Choosing N-representability conditions beyond P, Q and G: 8 electrons in 8 orbitals of the molecule ClC1=C[SiH]=C1

The molecule C₃H₃ClSi (SMILES ClC1=C[SiH]=C1, with its heavy atoms numbered from the left). Bond lengths in Å: C2–C3 1.35; Si–C5 1.78; C2–C5 1.48. We keep 8 electrons in 8 localized RHF/6-31G orbitals, and freeze the other 44. Filled in the mean field: 1 = σ(C2–C5), 2 = σ(Si–C5), 3 = π(C2–C3), 4 = π(Si–C5). Empty: 5 = π*(Si–C5), 6 = π*(C2–C3), 7 = σ*(Si–C5), 8 = σ*(C2–C5).

H = Σ h_pq E_pq + ½ Σ (pq|rs)(E_pq E_rs − δ_qr E_ps), where E_pq = a_p†a_q + b_p†b_q, and a and b annihilate up and down electrons. Our bounds are for this finite model, defined by these rounded integrals, with h_pq = h_qp, (pq|rs) = (qp|rs) = (rs|pq) and all others zero. Repulsion integrals under 15 were replaced by their mean field. All energies are in millihartree.
h11 = −3712, h22 = −3306, h33 = −2539, h44 = −2728, h55 = −2320, h66 = −2363, h77 = −2412, h88 = −2750, h12 = −237, h17 = 45, h18 = 102, h27 = 381, h28 = 111, h34 = −160, h36 = −294, h45 = 448, h46 = 56, h56 = 8, h78 = 28
(11|11) = 700, (11|22) = 393, (11|33) = 361, (11|44) = 384, (11|55) = 324, (11|66) = 417, (11|77) = 372, (11|88) = 640, (22|22) = 591, (22|33) = 247, (22|44) = 417, (22|55) = 376, (22|66) = 262, (22|77) = 503, (22|88) = 411, (33|33) = 459, (33|44) = 244, (33|55) = 230, (33|66) = 455, (33|77) = 241, (33|88) = 355, (44|44) = 388, (44|55) = 349, (44|66) = 261, (44|77) = 383, (44|88) = 387, (55|55) = 358, (55|66) = 238, (55|77) = 366, (55|88) = 329, (66|66) = 486, (66|77) = 253, (66|88) = 413, (77|77) = 468, (77|88) = 391, (88|88) = 636
(12|12) = 17, (13|13) = 16, (14|14) = 25, (15|15) = 16, (16|16) = 24, (18|18) = 152, (24|24) = 51, (25|25) = 18, (27|27) = 115, (28|28) = 21, (36|36) = 136, (45|45) = 105, (46|46) = 15, (47|47) = 21, (48|48) = 16, (57|57) = 27, (68|68) = 23, (78|78) = 19
(11|12) = 29, (11|18) = 16, (11|27) = −93, (11|28) = −38, (11|34) = 30, (11|36) = 110, (11|45) = −119, (22|12) = 25, (22|17) = −23, (22|18) = −80, (22|27) = −77, (22|36) = 20, (22|45) = −61, (22|46) = −37, (22|56) = 26, (33|18) = 69, (33|28) = −17, (33|45) = −16, (33|46) = 35, (44|12) = 18, (44|18) = −63, (44|27) = −59, (44|36) = 27, (44|45) = −75, (44|46) = −30, (44|56) = 24, (55|18) = −53, (55|27) = −21, (55|45) = −19, (55|46) = −25, (55|56) = 15, (66|18) = 86, (66|27) = −22, (66|28) = −20, (66|36) = 28, (66|45) = −33, (66|46) = 36, (77|12) = 19, (77|17) = −16, (77|18) = −78, (77|27) = −68, (77|45) = −49, (77|46) = −32, (77|56) = 23, (88|12) = 24, (88|27) = −109, (88|28) = −28, (88|34) = 24, (88|36) = 106, (88|45) = −125, (88|56) = 20
(12|28) = −16, (13|16) = 18, (13|68) = 18, (14|15) = −19, (14|24) = 16, (14|48) = −15, (16|38) = 15, (16|68) = 21, (18|27) = 46, (18|36) = 42, (18|45) = 44, (18|46) = 34, (18|56) = −21, (24|57) = 33, (25|47) = 18, (27|36) = −19, (27|45) = 82, (27|46) = 16, (27|56) = −18, (28|78) = −17, (34|36) = 22, (36|45) = −29, (38|68) = 16, (45|46) = 17, (45|56) = −21

How cheaply can we bound the energy E of the lowest singlet to within 5? The variational 2-RDM (two-electron reduced density matrix) lower bound, or bootstrap, is a semidefinite program. Its unknowns are the one- and two-body moments (expectation values), and it minimizes ⟨H⟩ under conditions that the true state meets. The moments that it finds, the minimizer, need not be those of any state. They can be taken real, and averaged over spin rotations and the changes of orbitals' signs that leave H unchanged. We start with the sum rules ⟨N⟩ = 8, ⟨E_pq N⟩ = 8⟨E_pq⟩ and ⟨S²⟩ = 0, and with ⟨O†O⟩ ≥ 0 for every O that removes two electrons (the P condition), adds two (Q) or moves one (G). At each step we try further conditions, going on to larger ones, up to a limit, if none gains much. We shortlist them by their results, and from that list keep the cheapest that meets the target, or else the cheapest that gains at least half as much as the best.

For orbital 1, say, α1 = a1†a1, β1 = b1†b1, α1′ = 1 − α1, n1 = E11, m1 = 2 − n1, S1 is its spin, and s1 and d1 project on single and double occupation. A configuration lists the number of electrons in each orbital. The upper bound comes from a truncated configuration-interaction (CI) trial state, here multireference CISD (up to two electrons moved from 22220000, 22202000 or 22020200), at −14572.23. Its main configurations, with their weights rounded down, are 22220000 81.5%, 22202000 6.3%, 22020200 3.7%, 22211000 1.3%, 21211010 0.96%, 22112000 0.89%. We build several such states with the help of full CI, which is affordable here, and pick one with a small error. Full CI also guides the search, by showing how much is left to gain. Numbers are computed in floating point unless they are called proved. Proved bounds are rounded outwards. Unproved energies and gains can be off by 1 in their last digit, as we round them so that they add up. Working uses the printed numbers, an expectation value given without working uses the unrounded moments, and a 0 may be a small number rounded.

Step 1. P, Q and G give −14590.34, which leaves a gap of 18.11. We show a few of the moments, rounded, in units of 10⁻³. We mostly pick ones that differ a lot from the trial state's, or that a test below depends on.
moment | meaning | trial state | minimizer
d7 | σ*(Si–C5) doubly occupied | 5 | 9
m4 | holes in π(Si–C5) | 191 | 270
n5 | electrons in π*(Si–C5) | 200 | 295
m3n6 | holes in π(C2–C3) times electrons in π*(C2–C3) | 196 | 250
m4n6 | holes in π(Si–C5) times electrons in π*(C2–C3) | 37 | 91
S5·S7 | spin correlation of π*(Si–C5) and σ*(Si–C5) | −6 | −9
E43 | an electron from π(C2–C3) to π(Si–C5) | 76 | 140
Against the trial state, the minimizer changes the terms of H that move no electrons by +50.3. Among the others, it saves most on moving an electron from π(C2–C3) to π(Si–C5) (−13.2), then an electron from π*(Si–C5) to π*(C2–C3) (−10.6), then a pair from σ(C2–C5) to σ*(C2–C5) (−5.1).
With K = n5 + n6 + n7 + n8 electrons excited, ⟨K(K − 1)⟩/⟨K⟩ would be 1 for double excitations alone. It is 1.04 in the trial state and 1.36 in the minimizer, whose excitations come in larger bunches.

Erdahl's T2 condition is ⟨O†O + OO†⟩ ≥ 0 for any sum O of products of a creator followed by two annihilators. The three-body terms cancel. The negative eigenvalues of the whole T2 matrix, over spin orbitals, add up to −2234 in those units, with most weight on products of the orbitals 5†36 (2%), 4†45 (2%), 4†18 (2%) and 6†36 (1%).

To find the numbered tests, we scan thousands of simple inequalities at the minimizer, and pick a few that it breaks, favouring short ones with a large estimated gain.

(1) W = 3 S2·S7 + 2 S5·S7 vanishes unless σ*(Si–C5) has an unpaired electron. If only orbital 2 has one too, W ≥ −9/4, and if only 5 has, W ≥ −3/2. If both have, W is 5/4 in the quartet and −5/4 ± ½√7 in the doublets. So, rounding down, W ≥ −(21/8) s7.
⟨(21/8) s7 + 3 S2·S7 + 2 S5·S7⟩ = (21/8)(12) + 3(−7) + 2(−9) = −7.5, which is impossible. The trial state gives 3.5.

(2) X = α3′ + α4′ − α6 takes integer values, so X(X − 1) ≥ 0.
⟨½X(X − 1)⟩ = ⟨α6 + α3′α4′ − α3′α6 − α4′α6⟩ = 80 + 8 − 62 − 29 = −3, which is impossible. The trial state gives 0.5.

T2′ extends T2 by letting each of its two squares add its own single annihilators, on any of the same orbitals, to O. Three sets in braces give the orbitals for each of O's three factors. Doublet or quartet limits O to that spin. We can ask that a few orbitals have a positive reduced density matrix, with only the electron numbers and spins that the other orbitals can complete. Its higher moments are new unknowns, shared with any other condition on those orbitals.
A condition's cost is its number of Lagrange multipliers: one for an equation or inequality, and r(r + 1)/2 for each spin block with r rows, which makes 6304 for P, Q and G. Its least eigenvalue is that of its matrix at the current minimizer, in the moments' units, with a row for each distinct product of operators. Its gain is the rise in the bound when we add it and solve again. A density matrix has a row for each allowed state. Higher moments are chosen to make the least eigenvalue as large as possible, even where kept conditions share them.
To search for good orbitals for a type of condition, we estimate the gains of many choices, solve with up to three of the most promising, and list the best. Other candidates may just take the orbitals of a numbered test. In all we solve with 13 conditions, and list 8.
condition | cost | least eigenvalue | gain
(2) alone | 1 | – | 0.25
density matrix of {2,5,7} | 105 | −0.28 | 0.43
density matrix of {3,4,6} | 105 | −0.27 | 0.45
T2′ on {1,8}†{1,8}{3,6} | 336 | −5.3 | 1.47
doublet T2 on {1,2,8}†{1,8}{3,4,6} | 666 | −5.5 | 1.93
T2 on {1,2,8}†{1,8}{3,4,6} | 837 | −5.5 | 2.08
density matrix of {1,3,6,8} | 945 | −0.12 | 2.34
quartet T2 on {3,6,8}†{1,4,5,6,8}{3,4,5,6,8} | 1035 | −5.1 | 2.05
We keep T2′ on {1,8}†{1,8}{3,6}, and the gap falls to 16.64.

Step 2. The unit is now 10⁻⁴.
moment | meaning | trial state | minimizer
d7 | σ*(Si–C5) doubly occupied | 46 | 87
n5 | electrons in π*(Si–C5) | 2004 | 2966
m1n8 | holes in σ(C2–C5) times electrons in σ*(C2–C5) | 249 | 415
S2·S5 | spin correlation of σ(Si–C5) and π*(Si–C5) | 24 | 52
E43 | an electron from π(C2–C3) to π(Si–C5) | 761 | 1413
⟨K(K − 1)⟩/⟨K⟩ is 1.40, against 1.04 in the trial state.

T1 is like T2, but for products of three annihilators. The negative eigenvalues of T1 add up to −5252, led by 346 (7%), 237 (4%), 236 (4%) and 156 (4%). Those of T2 add up to −22002, led by 5†36 (2%), 4†45 (2%), 1†34 (1%) and 3†18 (1%).

(3) X = α1′ + α2′ − α8 takes integer values, so X(X − 1) ≥ 0.
⟨½X(X − 1)⟩ = ⟨α8 + α1′α2′ − α1′α8 − α2′α8⟩ = 124 + 29 − 120 − 45 = −12, which is impossible. The trial state gives 4.5. Mixing in 12/16.5 ≈ 73% of the trial state would repair it, so alone it can close at most that much of the gap.

(4) The spin of π*(Si–C5) can couple to σ(Si–C5) only while that holds one electron, and S2·S5 is −¾ in a singlet and ¼ in a triplet. So S2·S5 ≤ ¼ s2.
⟨¼ s2 − S2·S5⟩ = ¼(148) − 52 = −15, which is impossible. The trial state gives 7.

(5) This tests the spins and occupations of σ(Si–C5), π*(Si–C5) and σ*(Si–C5) with the T2 operators u = b7†a5a7 and v = b2†a2a5, writing (u,v) for ⟨u†v + vu†⟩.
(u,u) = ⟨α5α7β7′ + α5′α7′β7⟩ = ⟨β7 + α5α7 − α5β7 − α7β7⟩ = 148 + 31 − 91 − 87 = 1
(v,v) = ⟨α2β2′α5 + α2′β2α5′⟩ = ⟨α2′ − α2′β2′ − α2′α5 + β2′α5⟩ = 159 − 85 − 59 + 94 = 109
(u,v) = ⟨a2†b7†b2a7⟩ = 49
For O = 2u − v, (O,O) = 4(1) + 109 − 4(49) = −83, which is impossible. The trial state gives 17.8.

Braces limit O to some orbitals.
We solve with 21 conditions, and list 12. From a long list like this one we also drop some at random, but never the best of all.
condition | cost | least eigenvalue | gain
(3) alone | 1 | – | 0.08
(3) for every choice of orbitals | 56 | – | 0.31
(4) for every choice of orbitals | 56 | – | 0.06
quartet T2 on {3,4,5,6} | 300 | −74 | 1.52
T2 on {3,6}†{4,6}{3,5,6} | 308 | −39 | 0.36
T2′ on {2}†{3,4,5}{4,5,6} | 321 | −33 | 0.13
(5) for every choice of orbitals | 336 | – | 0.28
T2 on {2,5,7} | 423 | −19 | 0.27
density matrix of {3,4,5,6} | 945 | −2.1 | 2.23
density matrix of {1,3,6,8} | 945 | −0.95 | 0.87
T1 on {1,3,4,5,6,8} | 2695 | −99 | 3.24
T2′ on {3,4,5,6} | 2928 | −116 | 1.71
We keep the density matrix of {3,4,5,6}, and the gap falls to 14.41.

Step 3.
moment | meaning | trial state | minimizer
d7 | σ*(Si–C5) doubly occupied | 46 | 87
m4 | holes in π(Si–C5) | 1914 | 2735
n5 | electrons in π*(Si–C5) | 2004 | 2976
S5·S7 | spin correlation of π*(Si–C5) and σ*(Si–C5) | −57 | −81
E43 | an electron from π(C2–C3) to π(Si–C5) | 761 | 1414
⟨K(K − 1)⟩/⟨K⟩ is 1.37, against 1.04 in the trial state.

The negative eigenvalues of T1 add up to −3813, led by 237 (5%), 168 (5%), 247 (4%) and 156 (4%). Those of T2 add up to −17379, led by 3†18 (2%), 5†27 (1%), 3†16 (1%) and 2†45 (1%).

(6) W = 2 S5·S7 + S2·S7 vanishes unless σ*(Si–C5) has an unpaired electron. If only orbital 5 has one too, W ≥ −3/2, and if only 2 has, W ≥ −¾. If both have, W is ¾ in the quartet and −¾ ± ½√3 in the doublets. So, rounding down, W ≥ −(13/8) s7.
⟨(13/8) s7 + 2 S5·S7 + S2·S7⟩ = (13/8)(116) + 2(−81) + (−71) = −44.5, which is impossible. The trial state gives 29.5. So alone it can close at most 44.5/74 ≈ 60% of the gap.

A triangle inequality says that the probabilities of an occupation pattern on three spin orbitals and of its opposite have a nonnegative sum.
We solve with 15 conditions, and list 10.
condition | cost | least eigenvalue | gain
(6) alone | 1 | – | 0.10
density matrix of {2,5,7} | 105 | −1.7 | 0.27
density matrix of {2,4,5,7} | 945 | −0.77 | 1.38
all triangle inequalities | 1120 | −17 | 0.12
doublet T2 on {1,2,7,8}†{3,4,5}{3,4,5,6} | 1830 | −73 | 1.49
quartet T2 on {1,2,3,4,5,6,7}†{1,4,7,8}{2,4,7,8} | 2485 | −52 | 2.02
T2 on {1,2,3,4,5,6,7,8}†{1,3}{6,8} | 2608 | −32 | 0.43
T1 on {1,3,4,5,6,8} | 2695 | −54 | 1.35
T1 on {1,2,3,4,5,7,8} | 6958 | −66 | 3.72
quartet T2 on {1,2,3,4,5,6,7,8}†{1,4,5,7,8}{2,4,5,7,8} | 7260 | −54 | 2.92
We keep quartet T2 on {1,2,3,4,5,6,7}†{1,4,7,8}{2,4,7,8}, and the gap falls to 12.39.

Step 4.
moment | meaning | trial state | minimizer
m3 | holes in π(C2–C3) | 1247 | 1729
m4 | holes in π(Si–C5) | 1914 | 2641
n5 | electrons in π*(Si–C5) | 2004 | 2880
E43 | an electron from π(C2–C3) to π(Si–C5) | 761 | 1355
E65 | an electron from π*(Si–C5) to π*(C2–C3) | −632 | −1208
Against the trial state, the minimizer changes the terms of H that move no electrons by +44.9. Among the others, it saves most on moving an electron from π(C2–C3) to π(Si–C5) (−12.0), then an electron from π*(Si–C5) to π*(C2–C3) (−10.3).
⟨K(K − 1)⟩/⟨K⟩ is 1.35, against 1.04 in the trial state.

The negative eigenvalues of T1 add up to −2683, led by 457 (4%), 245 (4%), 168 (3%) and 156 (3%). Those of T2 add up to −11891, led by 6†38 (2%), 3†16 (2%), 4†45 (2%) and 2†45 (1%).

We solve with 10 conditions, and list 7.
condition | cost | least eigenvalue | gain
density matrix of {1,2,4,8} | 945 | −0.50 | 0.75
density matrices of {1,2,4,8} and {1,3,6,8} | 1890 | −0.77 | 1.90
T2 on {1,2,7,8}†{3,4,5}{3,4,5,6} | 2130 | −63 | 0.91
T1 on {1,2,3,4,5,7,8} | 6958 | −38 | 1.99
quartet T2 on {1,2,3,4,5,6,7,8}†{1,4,5,6,8}{3,4,5,6,8} | 7260 | −41 | 1.17
all of T1 | 15792 | −66 | 4.00
T2′ on {1,2,3,4,5,6,8}†{1,3,4,6}{3,4,6,8} | 17885 | −71 | 1.80
We keep all of T1, and the gap falls to 8.39.

Step 5.
moment | meaning | trial state | minimizer
m3 | holes in π(C2–C3) | 1247 | 1642
m4 | holes in π(Si–C5) | 1914 | 2482
n5 | electrons in π*(Si–C5) | 2004 | 2689
E43 | an electron from π(C2–C3) to π(Si–C5) | 761 | 1228
E65 | an electron from π*(Si–C5) to π*(C2–C3) | −632 | −1099
⟨K(K − 1)⟩/⟨K⟩ is 1.21, against 1.04 in the trial state.

The whole T1 matrix has hardly any negative part. The negative eigenvalues of T2 add up to −1099, led by 8†18 (4%), 1†18 (3%), 7†27 (3%) and 6†36 (2%).

We solve with 6 conditions, and list 5.
condition | cost | least eigenvalue | gain
density matrix of {1,2,7,8} | 945 | −0.09 | 0.09
T1 on {1,2,3,4,5,7,8} | 6958 | 0.18 | 0.00
T2 on {1,2,3,4,5,6,8}†{1,3,8}{1,3,4,6,8} | 12894 | −8.7 | 0.13
T2′ on {1,2,3,4,5,6,8}†{1,3,4,6}{3,4,6,8} | 17885 | −19 | 0.38
T2 on {1,2,3,4,5,6,7,8}†{1,3,4,5,8}{1,4,5,6,8} | 44388 | −16 | 0.36
The last addition has cut the gain of T1 on {1,2,3,4,5,7,8} from 1.99 to 0.00. We keep T2′ on {1,2,3,4,5,6,8}†{1,3,4,6}{3,4,6,8}, and the gap falls to 8.01.

In one more step we solve with 5 conditions, but the one that we would keep narrows the gap by only 2%. We stop without it.

These five additions cost 37443, and fall short of the target. Leaving out each addition in turn would lose 0.00, 0.17, 0.07, 2.58 and 0.38. For comparison, P, Q and G would leave 8.83 with all of T1 at a cost of 15792, or 4.15 with all of T2′ at a cost of 164856.

For the conditions that we kept, the Lagrange multipliers write H as a constant plus terms with nonnegative expectation values (a sum-of-squares certificate, too long to print). Rounding them and the trial state, checking in exact arithmetic and rounding the result outwards proves −14580.25 ≤ E ≤ −14572.23.
Evaluating the certificate in the trial state shows where the remaining gap is, rounded so as to add up: 0.20 in P, 0.24 in Q, 4.22 in G, 0.37 in the density matrix of {3,4,5,6}, 0.09 in quartet T2 on {1,2,3,4,5,6,7}†{1,4,7,8}{2,4,7,8}, 1.77 in all of T1 and 1.12 in T2′ on {1,2,3,4,5,6,8}†{1,3,4,6}{3,4,6,8}. The other condition has under 0.01. Full CI gives −14575.63, so 3.40 of the gap is the trial state's own error.